Building a superpotential for the Cornell potential for charmonium, one function at a time

In the continuum in three dimensions, H = −0.625∇² + V(r), in GeV and GeV⁻¹, for two quarks of mass 1.6, with V(r) = −0.6/r + 0.2r. Bound the lowest level E with ℓ = 0 and with ℓ = 1 by factorizing H. Errors are relative to the kinetic energy.

Bounds are rounded outwards (lower ones down, upper ones up). Errors come from the printed numbers, unless stated otherwise.

For ℓ = 0 and any φ(r), let A = d/dr − 1/r + φ. On reduced radial functions H = 0.625A†A + L, where L = V + 0.625(φ′ + 2φ/r − φ²), so E ≥ inf L (Barta), as A†A ≥ 0. If the solution of Au = 0 has a finite norm and energy, it gives the upper bound ⟨L⟩. Maximizing inf L is a convex problem. Of 32 candidate terms, each step adds the one that does best and can be rounded and proved in interval arithmetic, with near ties going to the shorter formula. A few of the others, picked by rank, are compared with it, using unrounded and uncertified optima. The tables give each step's bounds, L at a few radii, and the time to round and prove the lower bound. Errors are measured from the middle of the node count's interval.

1. Alone, √(1 + r) leaves an error of 2.5%. Using a constant instead would make it 11 times as large, and using 1/(5 + r) instead would make it 18 times as large. With φ = 0.49√(1 + r), L = −0.6/r − 0.1500625 + 0.0499375r + 0.6125√(1 + r)/r + 0.153125/√(1 + r) ≥ 0.267, tightest at r ≈ 1.6. Here u = r exp(−49(1 + r)^(3/2)/150).
2. Adding r e^(−r) removes 76% of the error. That gain would be 90% as large with r/(1 + r²), 34% with 1/(5 + r) and under 1% with 1/r. With φ = 0.505√(1 + r) − 0.076r e^(−r), L = −0.6/r − 0.159390625 + 0.040609375r + 0.63125√(1 + r)/r + 0.1578125/√(1 + r) + 0.047975r√(1 + r)e^(−r) − 0.1425e^(−r) + 0.0475r e^(−r) − 0.00361r²e^(−2r) ≥ 0.2749, tightest at r ≈ 0.89 and 2.4. Here u = r exp(−101(1 + r)^(3/2)/300 − 0.076e^(−r) − 0.076r e^(−r)).
3. Adding a constant removes 53% of the error. That gain would be 98% as large with e^(−0.2r), 78% with r e^(−4r²) and under 1% with 1/r. With φ = 0.52√(1 + r) − 0.04r e^(−r) − 0.0383, L = −0.647875/r − 0.16991680625 + 0.031r + 0.65√(1 + r)/r + 0.024895√(1 + r) + 0.1625/√(1 + r) + 0.026r√(1 + r)e^(−r) − 0.075e^(−r) + 0.023085r e^(−r) − 0.001r²e^(−2r) ≥ 0.2762, tightest at r ≈ 0.50 and 2.0.
4. Adding e^(−r) removes 80% of the error. That gain would be 98% as large with r e^(−0.5r). With φ = 0.564√(1 + r) − 0.011r e^(−r) − 0.12607 + 0.0421e^(−r), φ′ = 0.282/√(1 + r) + 0.011(r − 1)e^(−r) − 0.0421e^(−r) and L ≥ 0.27712, tightest at r ≈ 0.93 and 2.7.
5. Adding r e^(−0.04r²) removes 49% of the error. That gain would be 121% as large with r/(0.25 + r²) (which couldn't be rounded and proved). With φ = 0.565√(1 + r) − 0.019r e^(−r) − 0.1154 + 0.0304e^(−r) − 0.00506r e^(−0.04r²), φ′ = 0.2825/√(1 + r) + 0.019(r − 1)e^(−r) − 0.0304e^(−r) + 0.0002024(2r² − 25)e^(−0.04r²) and L ≥ 0.27723, tightest at r ≈ 0.92 and 2.4.

A validated node count gives 0.277346182 < E < 0.277346184, with a kinetic energy near 0.413.
step | lower | error | upper | error | L(0.2) | L(0.86) | L(1.6) | L(2.6) | L(5) | time
1 | 0.267 | 2.5% | 0.27747 | 0.030% | 0.355 | 0.279 | 0.267 | 0.277 | 0.342 | 10 ms
2 | 0.2749 | 0.59% | 0.277362 | 0.0038% | 0.3499 | 0.2749 | 0.2758 | 0.2753 | 0.3019 | 40 ms
3 | 0.2762 | 0.28% | 0.277358 | 0.0029% | 0.2797 | 0.2767 | 0.2765 | 0.2771 | 0.3037 | 50 ms
4 | 0.27712 | 0.055% | 0.27734632 | 0.000033% | 0.28063 | 0.27714 | 0.27730 | 0.27714 | 0.28085 | 0.1 s
5 | 0.27723 | 0.028% | 0.277346198 | 3.6×10⁻⁶% | 0.27973 | 0.27724 | 0.27730 | 0.27725 | 0.27775 | 0.2 s

Refitting without one term multiplies the final unrounded error by 120 (√(1 + r)), 3.3 (r e^(−r)), 8.8 (a constant), 3.7 (e^(−r)) and 2.0 (r e^(−0.04r²)). At step 3 the dual optimum (uncertified), the lowest-energy distribution that these terms can't rule out, puts probabilities 0.2462 and 0.7538 at r ≈ 0.551 and 2.12. Its ⟨r⟩ ≈ 1.73 and ⟨V⟩ ≈ −0.135 compare with the true 1.73 and −0.135.

For ℓ = 1, L = V + 0.625(φ′ + 4φ/r − φ²).

1. Alone, √(1 + r) leaves an error of 8.5%. Using a constant instead would make it 3.0 times as large, and using 1/(10 + r) instead would make it 4.2 times as large. With φ = 0.4√(1 + r), L = −0.6/r − 0.1 + 0.1r + √(1 + r)/r + 0.125/√(1 + r) ≥ 0.724, tightest at r ≈ 2.6. Here u = r² exp(−4(1 + r)^(3/2)/15).
2. Adding r/√(100 + r²) removes 95% of the error. That gain would be 99% as large with r/(100 + r²). With φ = 0.273√(1 + r) + 0.948r/√(100 + r²), L = −0.6/r − 0.046580625 + 0.153419375r + 0.6825√(1 + r)/r + 0.0853125/√(1 + r) − 0.323505r√(1 + r)/√(100 + r²) + 2.9625/√(100 + r²) − 0.56169r²/(100 + r²) − 0.5925r²/(100 + r²)^(3/2) ≥ 0.7572, tightest at r ≈ 2.2 and 5.1. Here u = r² exp(−0.182(1 + r)^(3/2) − 0.948√(100 + r²)).
3. Adding r/√(4 + r²) removes 86% of the error. That gain would be 94% as large with 1/(5 + r). With φ = 0.242√(1 + r) + 0.982r/√(100 + r²) + 0.06054r/√(4 + r²), φ′ = 0.121/√(1 + r) + 98.2/(100 + r²)^(3/2) + 0.24216/(4 + r²)^(3/2) and L ≥ 0.75863, tightest at r ≈ 1.9 and 3.8.

A validated node count gives 0.75886129 < E < 0.75886130, with a kinetic energy near 0.412.
step | lower | error | upper | error | L(0.8) | L(1.8) | L(2.8) | L(4) | L(6) | time
1 | 0.724 | 8.5% | 0.7612 | 0.57% | 1.000 | 0.751 | 0.726 | 0.765 | 0.888 | 10 ms
2 | 0.7572 | 0.40% | 0.758872 | 0.0026% | 0.7911 | 0.7579 | 0.7579 | 0.7581 | 0.7587 | 50 ms
3 | 0.75863 | 0.056% | 0.7588634 | 0.00051% | 0.75876 | 0.75864 | 0.75871 | 0.75865 | 0.76469 | 70 ms

At step 3 the dual optimum (uncertified), the lowest-energy distribution that these terms can't rule out, puts probabilities 0.02, 0.43 and 0.55 at r ≈ 0.83, 1.9 and 3.8. Its ⟨r⟩ ≈ 2.92 and ⟨V⟩ ≈ 0.348 compare with the true 2.93 and 0.347.

These factorizations alone put the excitation energy between 0.48128 and 0.48164.